The size of the ground state of a sum of inverse powers, from energies alone

In the continuum in three dimensions, H = −∇² + V(r) (ħ = 1, mass ½), with V(r) = −6/r + 2/r⁴. Without its wavefunction, bound the ground state's kinetic energy ⟨T⟩, ⟨r²⟩, ⟨1/r⟩, the probability P of r < 2, and the polarizability α, defined by the second-order shift −½αF² under a potential Fz. Each gap is relative to the middle of its interval.

Bounds are rounded outwards (lower ones down, upper ones up), and the least transition energy Δ is rounded down. Gaps and other percentages come from the printed numbers.

Validated node counts give −2.18951 < E < −2.1895099 for the ground state, and put the lowest p level above −1.5905104. So every dipole transition costs at least Δ = 0.598999. The Thomas–Reiche–Kuhn sum Σ(Eₙ − E)|⟨n|z|0⟩|² = 1 then gives ⟨r²⟩ ≤ 3/Δ ≤ 5.0084 and ⟨T⟩ ≥ 3Δ/4 ≥ 0.44924 (Bertlmann–Martin).

For any f, the ground-state energy E(δ) of H + δf is concave in δ, with slope ⟨f⟩ at 0. So ⟨f⟩ lies between (E(δ) − E)/δ and (E − E(−δ))/δ, which need only lower bounds on E(±δ) and the upper bound on E. A numerical wavefunction was used to choose the size of δ, but any δ gives valid bounds.

For f = T, which changes the mass:
δ | E(δ) above | lower | E(−δ) above | upper | gap
0.1 | −2.12580 | 0.637 | −2.25885 | 0.694 | 8.6%
0.02 | −2.176348 | 0.658 | −2.202897 | 0.670 | 1.8%
0.004 | −2.1868598 | 0.6625 | −2.1921692 | 0.6649 | 0.36%

For f = r², H − δf is unbounded below, which gives no upper bound:
δ | E(δ) above | lower
0.02 | −2.09709 | 4.62
0.004 | −2.1704381 | 4.767
0.0008 | −2.1856686 | 4.8016

For f = 1/r:
δ | E(δ) above | lower | E(−δ) above | upper | gap
0.2 | −2.078382 | 0.5556 | −2.302489 | 0.5649 | 1.7%
0.04 | −2.1671350 | 0.5593 | −2.2119589 | 0.5613 | 0.36%
0.008 | −2.1850291 | 0.56010 | −2.1939939 | 0.56050 | 0.071%

For P, f is 1 inside r = 2 and 0 outside:
δ | E(δ) above | lower | E(−δ) above | upper | gap
0.2 | −2.08791 | 0.507 | −2.29927 | 0.549 | 8.0%
0.04 | −2.1685212 | 0.5247 | −2.2108251 | 0.5329 | 1.6%
0.008 | −2.1852860 | 0.5279 | −2.1937470 | 0.5297 | 0.34%

From ⟨T⟩ ≤ 0.6649, Heisenberg's inequality gives ⟨r²⟩ ≥ 2.25/⟨T⟩ ≥ 3.3839, and its Coulomb version gives ⟨1/r⟩ ≤ √⟨T⟩ ≤ 0.81542. The first is exact for a Gaussian and the second for an exponential. At the uncertified true values, ⟨T⟩ ≈ 0.66368, ⟨r²⟩ ≈ 4.8105 and ⟨1/r⟩ ≈ 0.56030, these two inequalities miss by 30% and 45%, while the sum rule misses ⟨r²⟩ by 4.1% and ⟨T⟩ by 32%.

Altogether 4.8016 ≤ ⟨r²⟩ ≤ 5.0084. Since α = 2Σ|⟨n|z|0⟩|²/(Eₙ − E), Cauchy–Schwarz with the sum rule gives α ≥ ⟨r²⟩²/4.5 ≥ 5.12 (Kirkwood), and replacing each denominator by Δ gives α ≤ 2⟨r²⟩/(3Δ) ≤ 5.58.

The same steps for other parameters, each with its own small δ:
- V = −6/r + 0.5/r⁴ has Δ = 1.0956 and 0.8217 ≤ ⟨T⟩ ≤ 1.113, so 2.021 ≤ ⟨r²⟩ ≤ 2.739, which miss the uncertified 2.6701 by 24% and 2.6%. Concavity gives ⟨r²⟩ ≥ 2.664, so 1.57 ≤ α ≤ 1.67.
- V = −6/r + 6/r⁴ has Δ = 0.35074 and 0.2630 ≤ ⟨T⟩ ≤ 0.4306, so 5.225 ≤ ⟨r²⟩ ≤ 8.554, which miss the uncertified 8.0169 by 35% and 6.7%. Concavity gives ⟨r²⟩ ≥ 8.009, so 14.2 ≤ α ≤ 16.3.